Stark shift of chloroethylene at 100 kV/cm

Treat chloroethylene (SMILES C=CCl) as a rigid rotor with principal axes a, b and c, ignoring nuclear spin. Its calculated dipole (B3LYP/def2-SVPD) is 1.44 D along the a axis and 0.39 D along the b axis. With no angular momentum about the field, a state is a function of the field's direction n = (x, y, z) in the frame (a, b, c). In GHz, with its rounded rotational constants, a coupling of 0.5034 per D·kV/cm and L = −i n×∇ on the unit sphere,

H = 57.4 L_x² + 5.92 L_y² + 5.36 L_z² − 72.5x − 19.6y.

Bound its lowest eigenvalue E, and how well 100 kV/cm orients the dipole. All claims are about this model, not about experiment.

Bounds, including derived ones and any figure marked "at least", are rounded outwards (lower ones down, upper ones up), and the field term's minimum is rounded down. Gaps and percentages come from the printed bounds.

The field term alone gives E ≥ −75.1027. To use the kinetic energy, take Barta's bound E ≥ min Hψ/ψ with ψ = exp(k·n). The linear part of this local energy is (11.28k_x − 72.5)x + (62.76k_y − 19.6)y, when k_z = 0, and the rest is −57.4(n×k)_x² − 5.92(n×k)_y² − 5.36(n×k)_z². Cancelling the linear part, with k ≈ (6.43, 0.312, 0), proves E ≥ −251, worse than before. The better choice k = (2.15, 0.22, 0) has

Hψ/ψ ≈ −48.248x − 5.793y − 0.259x² + 5.071xy − 24.777y² − 30.143z².

Add 30.15(x² + y² + z² − 1), which is zero, and complete the squares:

29.89(x + 0.08482y − 0.8071)² + 5.158(y − 0.1648)² + 0.00664z² − 49.76.

Done in exact fractions, this gives E ≥ −49.77.

From above, k = (2.5, 0.24, 0) has |⟨n⟩| = coth 2|k| − 1/(2|k|) = 0.8010020, with |k| = 2.511494, and energy (0.8010020/2.511494)(5.64·2.5² + 31.38·0.24² − 72.5·2.5 − 19.6·0.24). Hence E ≤ −47.488.

For a convergent ladder, keep the spherical harmonics up to J, and within the rest replace the field term by its minimum, about −75.1027. That lowers H and leaves only shell J + 1 coupled; higher shells lie above 5.36(J + 2)(J + 3) − 75.1027. At J = 0 the coupled levels solve E = −72.5²/[3(−63.82 − E)] − 19.6²/[3(−12.34 − E)], the rest of shell 1 lies at −11.78, and the bound is the least of all these.

J | lower | Ritz (upper) | gap/|E| | time
0 | −85 | 0 | 179% | 5 ms
1 | −69 | −37 | 67% | 5 ms
2 | −50.9 | −45.9 | 11% | 5 ms
3 | −47.70 | −47.44 | 0.55% | 6 ms
4 | −47.5780 | −47.5698 | 0.017% | 6 ms
5 | −47.57534 | −47.57517 | 0.00036% | 8 ms
6 | −47.575294 | −47.575291 | 6.3×10⁻⁶% | 9 ms

So the exponentials miss E by 4.6% from below and 0.18% from above, and the ladder passes them at J = 3 and J = 4. Second-order perturbation theory, −(72.5²/11.28 + 19.6²/62.76)/3 = −157, is too low by at least 100. Harmonic libration about the field, with quanta 28.37 and 37.63, gives half their sum less 75.1027, or −42.1, too high by at least 5.4. Taken alone, the dipole along a gives [−46.807, −46.806] and the dipole along b gives [−2.0098, −2.0097]; their sum is too low by at least 1.2.

E is concave in the field, and its slope against the relative field is −√(72.5² + 19.6²)⟨cos⟩, for the angle between dipole and field. At 99 and 101 kV/cm it is at least −46.98311 and −48.16825, against at most −47.57529 midway. So (−46.98311 + 47.57529)/0.01 ≤ √(72.5² + 19.6²)⟨cos⟩ ≤ (−47.57529 + 48.16825)/0.01, and for chloroethylene ⟨cos⟩ lies in [0.7884, 0.7896]. The last Ritz state has ⟨n⟩ = (0.796, 0.079, 0), uncertified, for a dipole along (0.965, 0.261, 0). The next eigenvalue of this H, 11.28 above E without a field, lies in [1.46750, 1.46770] by the last row's matrices, which is 49.0427 to 49.0430 above it.

Gaps and ratios use the printed bounds unless stated. Intermediate decimals and uncertified values are each rounded from full precision. The comparisons with E use the table's best bounds, which are tighter than the worked exponentials'.